Two-electron density-matrix bounds for H₂CCHS with C1–C2 at 2 Å, (7e, 6o)

The model geometry is planar Cs, with these bond lengths in Å: C1–S 1.69; C1–C2 1.37; C1–H1 1.09; C2–H2 1.09; C2–H3 1.09. Angles: S–C1–C2 123°, H1–C1–C2 118°, H2–C2–C1 121°, H3–C2–C1 121°. Dihedral: S–C1–C2–H2 0°. From there C1–C2 is set to 2 Å, the pieces moving rigidly. H is the Coulomb Hamiltonian of 7 electrons in the 6 natural orbitals of a ²A″ CASSCF/cc-pVDZ solution, with 12 inner orbitals (11 a′, 1 a″) kept full. This finite model is defined by its integrals in double precision, and its lower bounds say nothing about the continuum.

Orbitals (Cs labels; main atomic weights):
1 (a′): mixed; S 3p 70%, C1 2s 17%
2 (a′): σ(C1–C2); C2 2p 38%, C1 2p 36%
3 (a″): π(C1–S); S 3p 56%, C1 2p 41%
4 (a″): C2 2pπ
5 (a″): π*(C1–S); C1 2p 57%, S 3p 37%
6 (a′): σ*(C1–C2); C2 2p 33%, C1 2p 31%, C1 2s 15%

The determinant Φ with occupations |222100⟩ and unpaired spins up lies at −474.8460 hartree. E is H's lowest doublet eigenvalue, in millihartree (mEh) from there, and −E will be called the correlation energy. How closely does each positivity condition bound E, and what does it forbid?

Energy bounds are rounded outwards (lower ones down, upper ones up). The gaps and percentages that follow come from the printed numbers, and are rounded down where marked ≥.

⟨H⟩ is linear in the one- and two-electron density matrices (the moments), so its minimum under conditions that every state obeys is a lower bound, here certified in interval arithmetic. The minimizing moments are called the optimum. With annihilators a, occupations n = a†a and their total N, ⟨B†B⟩ ≥ 0 for any linear combination B of monomials aa (D), a†a† (Q) or a†a (G). For aaa (T1) or a†aa (T2), the three-electron terms cancel in ⟨B†B + BB†⟩ ≥ 0. With S_z = S = 1/2, the sum rules are ⟨X(N↑ − 4)⟩ = ⟨X(N↓ − 3)⟩ = ⟨XS₊⟩ = 0 for X = 1 or a†a. They fix 6 ↑↑, 12 ↑↓ and 3 ↓↓ electron pairs, and 1, 6 and 3 hole pairs. The 498 distinct moments fill blocks of these sizes.
operators | A′ | A″
D, Q, ΔS_z = 0 | 18 | 18
D, Q, ΔS_z = ±1 | 6 | 9
G, ΔS_z = 0 | 36 | 36
G, ΔS_z = ±1 | 18 | 18
T1, ΔS_z = ±1/2 | 45 | 45
T1, ΔS_z = ±3/2 | 10 | 10
T2, ΔS_z = ±1/2 | 153 | 153
T2, ΔS_z = ±3/2 | 45 | 45

H couples Φ by V = 119 mEh to a function with occupations |220120⟩ that lies Δ = 487 above it, so those two alone reach about Δ/2 − √(V² + Δ²/4) = −28. Full CI (105 ²A″ functions) gives a state Ψ with the leading weights |222100⟩ 0.874, |220120⟩ 0.046, |202102⟩ 0.031, |212101⟩ 0.012, |221110⟩ 0.011, |211111⟩ 0.0057 and occupations 1.991, 1.909, 1.870, 1.001, 0.132, 0.097. Ψ proves E ≤ −82.126 and is numerically exact, so a lower bound's gap to that is its own slack. Among cheaper upper bounds, CISD (44 functions) gives −76.7, CISDT (86 functions) gives −79.1 and CISDTQ (104 functions) gives −82.125, with excitations counted by orbital occupations.

In the ladder, Pauli caps each spin orbital at one electron. An eigenvalue is the least value of a condition's mean square over B with coefficients of norm 1, and the last column has those below −10⁻⁵ of the next two conditions, at each optimum.
conditions | E ≥ | gap | gap over −E | seconds | eigenvalues
D | −2191 | 2108.874 | 2568% | 0.09 | Q −2.5, G −8.8
D+Pauli | −1792 | 1709.874 | 2082% | 0.08 | Q −1.0, G −4.6
DQ | −356 | 273.874 | 333% | 0.09 | G −0.83, T1 −0.41
DG | −95.26 | 13.134 | 16% | 0.1 | Q −0.058, T1 −0.050
DQG | −89.08 | 6.954 | 8.5% | 0.2 | T1 −0.010, T2 −0.017
DQG+T1 | −84.30 | 2.174 | 2.6% | 0.4 | T2 −0.0031
DQG+T2 | −82.448 | 0.322 | 0.39% | 2.0 | T1 −0.00012
DQG+T1+T2 | −82.443 | 0.317 | 0.39% | 2.4 | –

D alone lets orbital 1 [mixed] hold 3.38 electrons, and Pauli closes 19% of the D gap.

The D+Pauli optimum violates Q, for example on orbital 1 [mixed]. For B = a†₁↑a†₁↓, B†B = (1−n₁↑)(1−n₁↓) = 1 − n₁↑ − n₁↓ + n₁↑n₁↓ has the mean 0.001 in Ψ, but −0.934 in that optimum. In all, Q closes 84% of the D+Pauli gap. Imposing this inequality alone gives E ≥ −1709, or 5.8% of the gain from Q.

The DQ optimum violates G, for example on orbitals 3 [π(C1–S)], 4 [C2 2pπ] and 5 [π*(C1–S)]. Take B₁ = a†₄↑a₃↓ and B₂ = a†₄↑a₅↓.
rounded mean of | Ψ | DQ
B₁†B₁ = n₃↓(1−n₄↑) = n₃↓ − n₃↓n₄↑ | 0.012 | 0.130
B₂†B₂ = (1−n₄↑)n₅↓ = n₅↓ − n₄↑n₅↓ | 0.002 | 0.003
B₁†B₂ = (1 − n₄↑)a†₃↓a₅↓ | 0.000 | 0.188
In the last column the cross term's size exceeds the Cauchy–Schwarz limit √(0.130×0.003) = 0.020. For B = B₁ − B₂, ⟨B†B⟩ = 0.130 + 0.003 − 2×0.188 = −0.243, against 0.014 in Ψ. In all, G closes 97% of the DQ gap. Imposing this 2×2 block alone gives E ≥ −354, or 0.7% of the gain from G. All of G on these 3 orbitals gives E ≥ −346, or 3.7% of that gain.

The DG optimum violates Q, for example on orbitals 1 [mixed], 3 [π(C1–S)] and 5 [π*(C1–S)]. Take B₁ = a†₅↑a†₅↓, B₂ = a†₃↑a†₃↓ and B₃ = a†₁↑a†₁↓.
rounded mean of | Ψ | DG
B₁†B₁ = (1−n₅↑)(1−n₅↓) = 1 − n₅↑ − n₅↓ + n₅↑n₅↓ | 0.919 | 0.906
B₂†B₂ = (1−n₃↑)(1−n₃↓) = 1 − n₃↑ − n₃↓ + n₃↑n₃↓ | 0.053 | 0.043
B₃†B₃ = (1−n₁↑)(1−n₁↓) = 1 − n₁↑ − n₁↓ + n₁↑n₁↓ | 0.001 | −0.002
B₁†B₂ = a₅↓a₅↑a†₃↑a†₃↓ = a†₃↑a†₃↓a₅↓a₅↑ | −0.211 | −0.218
B₁†B₃ = a₅↓a₅↑a†₁↑a†₁↓ = a†₁↑a†₁↓a₅↓a₅↑ | −0.028 | −0.073
B₂†B₃ = a₃↓a₃↑a†₁↑a†₁↓ = a†₁↑a†₁↓a₃↓a₃↑ | 0.007 | −0.005
The last column's −0.002 for B₃ is already impossible, and the cross terms make it worse. For B = B₁ + 3B₂ + 3B₃, ⟨B†B⟩ = 0.906 + 9×0.043 − 9×0.002 − 6×0.218 − 6×0.073 − 18×0.005 = −0.561, against 0.097 in Ψ. In all, Q closes 47% of the DG gap. Imposing this 3×3 block alone gives E ≥ −94.06, or 19% of the gain from Q. All of Q on these 3 orbitals gives E ≥ −93.77, or 24% of that gain.

The DQG optimum violates T1, for example on orbitals 1 [mixed], 2 [σ(C1–C2)] and 6 [σ*(C1–C2)]. Take B₁ = a₆↓a₁↓a₁↑ and B₂ = a₆↓a₂↓a₂↑ (braces are anticommutators).
rounded mean of | Ψ | DQG
{B₁†, B₁} = n₁↑n₁↓n₆↓ + (1−n₁↑)(1−n₁↓)(1−n₆↓) = 1 − n₁↑ − n₁↓ − n₆↓ + n₁↑n₁↓ + n₁↑n₆↓ + n₁↓n₆↓ | 0.0417 | 0.0394
{B₂†, B₂} = n₂↑n₂↓n₆↓ + (1−n₂↑)(1−n₂↓)(1−n₆↓) | 0.0027 | −0.0003
{B₁†, B₂} = [n₆↓ + (1−n₆↓)]a†₁↑a†₁↓a₂↓a₂↑ = a†₁↑a†₁↓a₂↓a₂↑ | 0.0034 | 0.0082
The last column's −0.0003 for B₂ is already impossible, and the cross term makes it worse. For B = B₁ − 3B₂, ⟨B†B + BB†⟩ = 0.0394 − 9×0.0003 − 6×0.0082 = −0.0125, against 0.0456 in Ψ. In all, T1 closes 69% of the DQG gap. Imposing this 2×2 block alone gives E ≥ −89.01, or 1.5% of the gain from T1. All of T1 on these 3 orbitals gives E ≥ −88.71, or 7.7% of that gain.

The DQG optimum violates T2, for example on orbitals 2 [σ(C1–C2)], 4 [C2 2pπ] and 6 [σ*(C1–C2)]. For B = a†₄↑a₆↓a₂↓, {B†, B} = n₂↓(1−n₄↑)n₆↓ + (1−n₂↓)n₄↑(1−n₆↓) = n₄↑ − n₂↓n₄↑ + n₂↓n₆↓ − n₄↑n₆↓ has the mean 0.0021 in Ψ, but −0.0017 in that optimum. In all, T2 closes 95% of the DQG gap. Imposing this inequality alone gives E ≥ −89.06, or 0.3% of the gain from T2. All of T2 on these 3 orbitals gives E ≥ −88.92, or 2.4% of that gain.

T2 closes 85% of the DQG+T1 gap. Its eigenvalue −0.0031 at that optimum belongs to B = 0.50 a†₃↓a₅↓a₃↑ + 0.26 a†₃↓a₆↓a₁↑ + 0.25 n₃↓a₅↑ + 0.23 a†₆↓a₆↑a₅↓ + 0.23 a†₁↓a₃↑a₂↓ + …

The optima's moments, here and above, are uncertified. In this selection, n with no arrow counts both spins, and S is an orbital's spin.
rounded mean of | Ψ | DQG+T1+T2 | DQG+T1 | DQG | DQ
n₁ | 1.991 | 1.991 | 1.988 | 1.981 | 1.819
n₂ | 1.909 | 1.908 | 1.905 | 1.902 | 1.462
n₃ | 1.870 | 1.869 | 1.866 | 1.861 | 1.439
n₄ | 1.001 | 1.001 | 1.001 | 1.003 | 1.048
n₅ | 0.132 | 0.134 | 0.141 | 0.150 | 0.689
n₆ | 0.097 | 0.098 | 0.100 | 0.103 | 0.543
a†₅↑a†₅↓a₃↓a₃↑ | −0.211 | −0.211 | −0.212 | −0.213 | −0.142
a†₆↑a†₆↓a₂↓a₂↑ | −0.177 | −0.178 | −0.179 | −0.184 | −0.232
a†₅↑a†₅↓a₁↓a₁↑ | −0.028 | −0.028 | −0.034 | −0.039 | −0.028
S₄·S₅ | −0.007 | −0.007 | −0.007 | −0.012 | −0.165
S₂·S₄ | −0.006 | −0.006 | −0.007 | −0.008 | −0.086

So −82.443 ≤ E ≤ −82.126. CISD provably holds at least 76.7/89.08 ≥ 86.1% of the correlation energy by DQG, and 76.7/82.443 ≥ 93.0% by DQG+T1+T2.